A wire network of seven cells at flux 1/12 per square

· 1 2 2
3 4 2 2
5 4 6 ·
7 4 · ·

Equal digits mark the unit squares of one cell, and thin wires follow the cells' outlines. With f = 1/12 flux quanta per square, bound the lowest eigenvalue λ of (−i d/ds − a)², where a is the vector potential along a wire and junctions are Kirchhoff. In a superconductor, λ sets the Little–Parks shift of Tc.

Bounds are rounded outwards (lower ones down, upper ones up). Percentages come from the printed bounds.

From the picture's lower left corner, the junctions are at A(2, 4), B(1, 3), C(2, 3), D(0, 2), E(1, 2), F(2, 2), G(3, 2), H(0, 1), I(1, 1), J(2, 1), K(1, 0). A ring of length P whose flux is δ from an integer costs at least (2πδ/P)². Share out each wire's kinetic energy among rings:

cells enclosed | wires | P | flux | level | share | share×level ≥
1 | AB AC BC | 4 | 1/12 | π²/576 | 1/5 | 0.0034
3 | BD BE DE | 4 | 1/12 | π²/576 | 1/5 | 0.0034
5 | DE DH EI HI | 4 | 1/12 | π²/576 | 1/5 | 0.0034
7 | HI HK IK | 4 | 1/12 | π²/576 | 1/5 | 0.0034
1, 2 | AB AG BC CF FG | 10 | 5/12 | π²/144 | 1/10 | 0.0068
2, 4 | AC AG BC BE EI FG FJ IK JK | 14 | 7/12 | 25π²/7056 | 1/5 | 0.0069
2, 6 | AC AG CF FJ GJ | 10 | 5/12 | π²/144 | 1/5 | 0.0137
1, 2, 6 | AB AG BC CF FJ GJ | 12 | 1/2 | π²/144 | 1/10 | 0.0068
2, 4, 5 | AC AG BC BE DE DH FG FJ HI IK JK | 16 | 2/3 | π²/576 | 1/10 | 0.0017
3, 5, 7 | BD BE DH EI HK IK | 8 | 1/4 | π²/256 | 3/10 | 0.0115
1, 3, 4, 5 | AB AC BD CF DH FJ HI IK JK | 12 | 1/2 | π²/144 | 1/10 | 0.0068
1, 4, 5, 6 | AB AC BE CF DE DH FG GJ HI IK JK | 14 | 1/2 | π²/196 | 1/10 | 0.0050
1, 4, 5, 7 | AB AC BE CF DE DH FJ HK JK | 12 | 1/2 | π²/144 | 1/10 | 0.0068
3, 4, 6, 7 | BC BD CF DE EI FG GJ HI HK JK | 14 | 1/2 | π²/196 | 3/10 | 0.0151
1, 2, 3, 4, 5, 7 | AB AG BD DH FG FJ HK JK | 16 | 11/12 | π²/9216 | 1/10 | 0.0001

No wire's shares may exceed 1 in all, and each wire collects share×level from every ring through it. The phase θ is for later.

wire | cells beside it | ℓ | θ = 2πf∫x dy | share used | cost per probability
AB | 1 | 2 | −π/6 | 4/5 | 0.0034 + 0.0068 + 0.0068 + 0.0068 + 0.0050 + 0.0068 + 0.0001 = 0.0357
AC | 1, 2 | 1 | −π/3 | 1 | 0.0034 + 0.0069 + 0.0137 + 0.0017 + 0.0068 + 0.0050 + 0.0068 = 0.0443
AG | 2 | 5 | −4π/3 | 4/5 | 0.0068 + 0.0069 + 0.0137 + 0.0068 + 0.0017 + 0.0001 = 0.0360
BC | 1, 4 | 1 | 0 | 1 | 0.0034 + 0.0068 + 0.0069 + 0.0068 + 0.0017 + 0.0151 = 0.0407
BD | 3 | 2 | 0 | 1 | 0.0034 + 0.0115 + 0.0068 + 0.0151 + 0.0001 = 0.0369
BE | 3, 4 | 1 | −π/6 | 1 | 0.0034 + 0.0069 + 0.0017 + 0.0115 + 0.0050 + 0.0068 = 0.0353
CF | 2, 4 | 1 | −π/3 | 1 | 0.0068 + 0.0137 + 0.0068 + 0.0068 + 0.0050 + 0.0068 + 0.0151 = 0.0610
DE | 3, 5 | 1 | 0 | 1 | 0.0034 + 0.0034 + 0.0017 + 0.0050 + 0.0068 + 0.0151 = 0.0354
DH | 5 | 1 | 0 | 1 | 0.0034 + 0.0017 + 0.0115 + 0.0068 + 0.0050 + 0.0068 + 0.0001 = 0.0353
EI | 4, 5 | 1 | −π/6 | 1 | 0.0034 + 0.0069 + 0.0115 + 0.0151 = 0.0369
FG | 2, 6 | 1 | 0 | 9/10 | 0.0068 + 0.0069 + 0.0017 + 0.0050 + 0.0151 + 0.0001 = 0.0356
FJ | 4, 6 | 1 | −π/3 | 9/10 | 0.0069 + 0.0137 + 0.0068 + 0.0017 + 0.0068 + 0.0068 + 0.0001 = 0.0428
GJ | 6 | 2 | −π/2 | 7/10 | 0.0137 + 0.0068 + 0.0050 + 0.0151 = 0.0406
HI | 5, 7 | 1 | 0 | 1 | 0.0034 + 0.0034 + 0.0017 + 0.0068 + 0.0050 + 0.0151 = 0.0354
HK | 7 | 2 | 0 | 1 | 0.0034 + 0.0115 + 0.0068 + 0.0151 + 0.0001 = 0.0369
IK | 4, 7 | 1 | −π/6 | 1 | 0.0034 + 0.0069 + 0.0017 + 0.0115 + 0.0068 + 0.0050 = 0.0353
JK | 4 | 2 | −π/3 | 1 | 0.0069 + 0.0017 + 0.0068 + 0.0050 + 0.0068 + 0.0151 + 0.0001 = 0.0424

The cheapest wire bounds the whole, so λ ≥ 0.0353, set by BE, DH and IK. From above, London's trial state has constant modulus. If its phase winds (0, 0, 0, 0, 0, 0, 0) times around the cells, its loop currents 2πj obey Kirchhoff's equations, with lengths as resistances and winding − flux as the source:

4j₁ − j₂ − j₄ = −1/12
−j₁ + 8j₂ − j₄ − j₆ = −1/3
4j₃ − j₄ − j₅ = −1/12
−j₁ − j₂ − j₃ + 8j₄ − j₅ − j₆ − j₇ = −1/4
−j₃ − j₄ + 4j₅ − j₇ = −1/12
−j₂ − j₄ + 4j₆ = −1/12
−j₄ − j₅ + 4j₇ = −1/12

Thus j ≈ (−0.05621, −0.06525, −0.05700, −0.07626, −0.06840, −0.05621, −0.05700), and Σj×(right side) ≈ 0.06538. Times 4π², over the total length 26, this gives λ ≤ 0.09928. The windings (0, 1, 0, 0, 0, 0, 0) give the next-lowest value, 0.1137.

Solving on each wire gives an exact count. The levels below k² number Σ⌊kℓ/π⌋ plus the negative pivots of the Hermitian matrix with diagonal Σ cot kℓ and off-diagonals −Σexp(iθ)/sin kℓ.

Here every kℓ is below π, so only the pivots count.

k | pivots, A to K | count
0.2863 | 5.09, 9.23, 5.33, 7.81, 5.68, 7.38, 3.31, 5.90, 4.01, 1.46, 0.0027 | 0
0.2864 | 5.09, 9.22, 5.33, 7.81, 5.67, 7.37, 3.31, 5.89, 4.01, 1.46, −0.00092 | 1

The count gives 0.081967 ≤ λ ≤ 0.082025. The rings reach 43% of that upper bound, and London's exceeds it by 21%.

The three methods at this and other fields:

flux f | rings' bound, best shares | λ | London's bound | windings
1/16 | 0.0281 | 0.0530 to 0.0531 | 0.0559 | (0, 0, 0, 0, 0, 0, 0)
1/12 | 0.0364 | 0.081967 to 0.082025 | 0.0993 | (0, 0, 0, 0, 0, 0, 0)
1/8 | 0.0499 | 0.111 to 0.112 | 0.127 | (0, 0, 0, 1, 0, 0, 0)
3/16 | 0.0416 | 0.0839 to 0.0840 | 0.0992 | (0, 1, 0, 1, 0, 0, 0)
1/4 | 0.0488 | 0.107 to 0.108 | 0.168 | (0, 1, 0, 1, 0, 0, 0)
3/8 | 0.0752 | 0.190 to 0.191 | 0.333 | (0, 2, 0, 1, 1, 0, 0)
1/2 | 0.0798 | 0.175 to 0.176 | 0.421 | (0, 2, 0, 2, 1, 0, 0)